The vertical singlet–triplet gap of 4-nitrophenol, by partitioning

4-Nitrophenol, C₆H₅NO₃, has the SMILES Oc1ccc([N+](=O)[O-])cc1, whose order numbers its heavy atoms. It is held planar, with these (y, z) in Å: O1 (−0.12, 3.00), C2 (−0.06, 1.65), C3 (1.16, 0.95), C4 (1.17, −0.44), C5 (−0.05, −1.12), N6 (−0.04, −2.59), O7 (1.05, −3.16), O8 (−1.13, −3.16), C9 (−1.27, −0.44), C10 (−1.27, 0.94), H on O1 (0.77, 3.37). The other hydrogens lie on the outer bisectors, with C–H = 1.09 Å. Ĥ is the Coulomb Hamiltonian of 8 of its 12 valence π electrons (64 electrons in all are frozen) in 8 orbitals: π₃² π₄² π₅² π₆² of Hartree–Fock (RHF) in 6-31G, and the 4 virtual π combinations closest to the STO-3G space. Its rounded integrals define a finite-basis problem, not the continuum one. Energies are in mEh, with totals counted from E(RHF) = −508.797 Eh. The Fock levels are π₃ −523 (22% on C5), π₄ −444 (50% each on O7 and O8), π₅ −384 (29% on C3), π₆ −360 (29% on C5), π₇ 89 (30% on N6), π₈ 192, π₉ 217 (28% on C2) and π₁₀ 417. Percentages are uncertified weights of orbitals on atoms and, below, of vectors in excitations i → a of the RHF determinant (only the largest are listed). The active orbitals are then relaxed to minimize the mean energy of the two states below (CASSCF), and keep their names.

Bound G = E(triplet) − E(singlet) between the lowest states of each spin in these orbitals (labels in Cs), from growing sets of perturbatively selected configurations. Bounds are rounded outwards. Widths are taken from the printed bounds; other table entries, intermediate steps and diagnostics use unrounded values.

As an exception, the bounds on G come from the printed bounds on the two energies. The Ritz bound U is rounded up.

Each set starts from the heaviest configuration in its spin's lowest state, as found by an untimed diagonalization. The kept configurations give a Ritz bound U, with residual r. Replacing Ĥ's block among the others by anything smaller gives a lower bound, as a small Schur complement. Two choices are a flat floor q, and a scaled diagonal U + κ(D − U), with D each configuration's mean energy. The best q and κ are found from that whole block, and proved by Cholesky factorizations. For small r, the scaled bound is usually about U − e₂/κ, where e₂ = Σr²/(D − U) is the second-order correction.

The singlet (1764 ¹A′ states) starts from RHF's occupations. Its largest second-order terms are 22.1 (π₄² → π₇²), 10.9 (π₅² → π₈²) and 9.18 (π₅ π₆ → π₈ π₉). With a residual norm of 260.40 and q = 97, the flat bound is 50.94 − √(46.06² + 260.40²) ≈ −213.6.
kept | ms | U | ‖r‖ | q | flat bound | e₂ | κ | scaled bound | state that limits κ
1 | 1700 | 4.9 | 260 | 97 | −213.6 | 90.6 | 0.18 | −194.9 | 33% π₆ → π₈
6 | 1600 | −47.2 | 201 | 97 | −200.8 | 42.2 | 0.24 | −168.0 | 31% π₆ → π₈
28 | 1900 | −81.1 | 135 | 99 | −180.9 | 14.4 | 0.28 | −136.8 | 29% π₆ → π₈
109 | 1400 | −95.2 | 77.0 | 101 | −142.2 | 3.69 | 0.30 | −110.5 | 29% π₆ → π₈
312 | 1500 | −99.0 | 31.7 | 197 | −103.9 | 0.557 | 0.39 | −100.8 | 9.5% π₃ π₄ → π₇²
794 | 2700 | −99.695 | 8.72 | 314 | −99.919 | 0.0368 | 0.47 | −99.782 | 9.9% π₃ π₄ → π₇ π₁₀
With 312 kept, the scaled bound is 1.1 under the uncertified −99.736, and the flat one 4.2. Plain U − e₂ is no bound: with 1 kept it gives −85.7, above that −99.736.

The triplet (2352 ³A′ states) starts from π₄ → π₇. Left outside is a state that is 33% π₆ → π₇, too low for a useful κ. With a residual norm of 252.56 and q = 50, the flat bound is 91.25 − √(41.25² + 252.56²) ≈ −164.7.
kept | ms | U | ‖r‖ | q | flat bound | e₂ | κ | scaled bound | state that limits κ
1 | 2000 | 132.6 | 253 | 50 | −164.7 | – | – | – | 33% π₆ → π₇
7 | 1900 | 74.8 | 209 | 50 | −152.9 | – | – | – | 33% π₆ → π₇
38 | 4500 | 44.4 | 162 | 50 | −145.0 | 28.4 | 0.01 | −141.6 | 33% π₆ → π₇
150 | 3500 | 20.7 | 90.7 | 50 | −120.3 | 6.23 | 0.08 | −81.1 | 31% π₆ → π₇
399 | 3300 | 14.5 | 42.7 | 78 | −102.1 | 1.23 | 0.18 | −60.0 | 63% π₅ → π₈
1059 | 5900 | 13.1 | 10.0 | 366 | −26.0 | 0.0593 | 0.41 | −26.7 | 13% π₃ → π₁₀
With 399 kept, the scaled bound is 73 under the uncertified 13.027, and the flat one 120. Plain U − e₂ is no bound: with 38 kept it gives 16.0, above that 13.027. The estimate e₂/κ = 0.14 fails in the last row, whose scaled bound is 40 below U. Ignoring the signs outside the kept 399, as Gershgorin's discs do, would cut κ from 0.18 to −1.03.

Row by row, with the better lower bound, G lies in [−169.6, 327.5], [−105.7, 242.8], [−60.5, 181.2], [14.1, 131.2], [39.0, 115.3] and [73.695, 112.882]. The last is [2.0, 3.1] eV, with a width of 35% of the uncertified |G| = 112.8 mEh. In this space the singlet is lower, as row 4 is the first to show.